A quantum dot of eleven unit cubes in two layers

Layer 1:
· · A B ·
· C D E ·
F G H I J

Layer 2:
· · · · ·
· K · · ·
· · · · ·

Layers are stacked along z, with x to the right and y up the page. Bound the lowest eigenvalue λ of the continuum −∇² in the union of A to K, with ψ = 0 on its surface. Is the seven-point finite-difference eigenvalue a bound here?

Bounds are rounded outwards (lower ones down, upper ones up). Gaps come from the printed bounds.

Enlarging the dot lowers λ, so the enclosing 5×3×2 box gives λ ≥ π²(1/25 + 1/9 + 1/4) ≥ 3.958. The ball of the same volume 11, with a radius just under 1.3797, lies lower too (Faber–Krahn), so λ ≥ π²/1.3797² ≥ 5.184. Along a wall-to-wall chord of length ℓ, the kinetic energy is at least π²/ℓ² per unit probability. Summed over the axis-parallel chords through a point, 1/ℓ² is 1/9 + 1/4 + 1/4 = 11/18 in C; 1/25 + 1/9 + 1 = 259/225 in H and I; 1/9 + 1/9 + 1 = 11/9 in D and E; 1/25 + 1/4 + 1 = 129/100 in G; 1/9 + 1/4 + 1 = 49/36 in A and B; 1/25 + 1 + 1 = 51/25 in F and J; and no less in K. So λ ≥ 11π²/18 ≥ 6.031.

A plane section, which costs at least its own lowest level (certified separately), can replace two of the chords. Each cube then pays for its section and for the chord normal to it.

normal | sections and their lower bounds | a cheapest cube | λ ≥
x | CGK 9.58; ADH, BEI 10.96; F, J 19.73 | G: 9.58 + π²/25 | 9.97
y | CDEK 9.35; FGHIJ 10.26; AB 12.33 | D: 9.35 + π²/9 | 10.44
z | ABCDEFGHIJ 2.65; K 19.73 | C: 2.65 + π²/4 | 5.11

The inscribed 2×3×1 box ABDEHI gives λ ≤ 49π²/36 ≤ 13.44. A better trial state mixes the normalized ground states of four boxes, each extended by zero: u₁ on ABDEHI (2×3×1, level 13.44), u₂ on CDEGHI (3×2×1, level 13.44), u₃ on FGHIJ (5×1×1, level 20.14) and u₄ on CK (1×1×2, level 22.21). Where they overlap, (∫uᵢuⱼ, ∫∇uᵢ·∇uⱼ) is (0.656, 7.92) for u₁u₂; (0.264, 3.01) for u₁u₃; (0.543, 6.93) for u₂u₃; (0.129, 0.779) for u₂u₄. These are rounded to the safe side, and ψ = 9u₁ + 10u₂ + u₃ + u₄ has ∫ψ² ≥ 319.272 and ∫|∇ψ|² ≤ 4108.95, so λ ≤ 12.87.

Hersch's method gives each shared face its own number p, and adds p∫ψ² over that face to the energy on one side and −p∫ψ² on the other, which changes nothing in total. Each cube then separates into intervals with these Robin coefficients at their ends (∞ at walls), and λ is at least the lowest cube's level. The table gives each interval's two coefficients and its ground state, with rounded constants and coordinates measured within the cube, and adds up the exact levels, each rounded down.

cube | x ends: ground state | y | z | level ≥
A | (∞, 0.6): sin(1.88x) | (−1.4, ∞): sinh(1.14(1−y)) | (∞, ∞): sin(πz) | 3.53 − 1.31 + 9.86 = 12.08
B | (−0.6, ∞): sin(1.05(1−x)) | (−0.6, ∞): sin(1.05(1−y)) | (∞, ∞): sin(πz) | 1.10 + 1.10 + 9.86 = 12.06
C | (∞, −0.1): sin(1.50x) | (0.7, ∞): sin(1.92(1−y)) | (∞, 2.8): sin(2.43z) | 2.26 + 3.68 + 5.89 = 11.83
D | (0.1, 0.5): cos(0.734x − 0.14) | (0.5, 1.4): cos(1.23y − 0.39) | (∞, ∞): sin(πz) | 0.53 + 1.52 + 9.86 = 11.91
E | (−0.5, ∞): sin(1.17(1−x)) | (0.2, 0.6): cos(0.848y − 0.23) | (∞, ∞): sin(πz) | 1.35 + 0.71 + 9.86 = 11.92
F | (∞, −2.8): sinh(2.78x) | (∞, ∞): sin(πy) | (∞, ∞): sin(πz) | −7.72 + 9.86 + 9.86 = 12.00
G | (2.8, −0.1): sin(1.10x + 0.38) | (∞, −0.7): sin(0.921y) | (∞, ∞): sin(πz) | 1.22 + 0.84 + 9.86 = 11.92
H | (0.1, 0.7): cos(0.825x − 0.12) | (∞, −0.5): sin(1.17y) | (∞, ∞): sin(πz) | 0.67 + 1.35 + 9.86 = 11.88
I | (−0.7, 2.8): sin(0.287(1−x) + 0.10) | (∞, −0.2): sin(1.43y) | (∞, ∞): sin(πz) | 0.08 + 2.05 + 9.86 = 11.99
J | (−2.8, ∞): sinh(2.78(1−x)) | (∞, ∞): sin(πy) | (∞, ∞): sin(πz) | −7.72 + 9.86 + 9.86 = 12.00
K | (∞, ∞): sin(πx) | (∞, ∞): sin(πy) | (−2.8, ∞): sinh(2.78(1−z)) | 9.86 + 9.86 − 7.72 = 12.00

Hence λ ≥ 11.83, set by C, which beats the planes' 10.44. Subdividing tightens this. Each row below uses the optimal p on its grid for the lower bound, and Rayleigh–Ritz with piecewise triquadratic functions for the upper one. Graded parts grow as 1:3:5 from both ends.

parts per side | numbers p | functions | lower | upper | gap/upper | time
1 | 13 | 27 | 11.93 | 12.58 | 5.2% | 8 ms
2 equal | 184 | 423 | 12.09 | 12.46 | 3.0% | 30 ms
4 equal | 1792 | 4431 | 12.23 | 12.38 | 1.2% | 0.3 s
4 graded | 1792 | 4431 | 12.271 | 12.369 | 0.79% | 0.3 s
6 graded | 6408 | 16247 | 12.310 | 12.356 | 0.37% | 2.3 s

On a box, the seven-point Laplacian always underestimates λ. On this region it gives, in floating point:

spacing | inner points | eigenvalue | verdict
1/2 | 27 | 10.681 | too low
1/3 | 146 | 11.643 | too low
1/4 | 423 | 11.980 | too low
1/6 | 1715 | 12.210 | too low
1/8 | 4431 | 12.284 | too low

So it is not an upper bound, and these grids don't refute it as a lower one.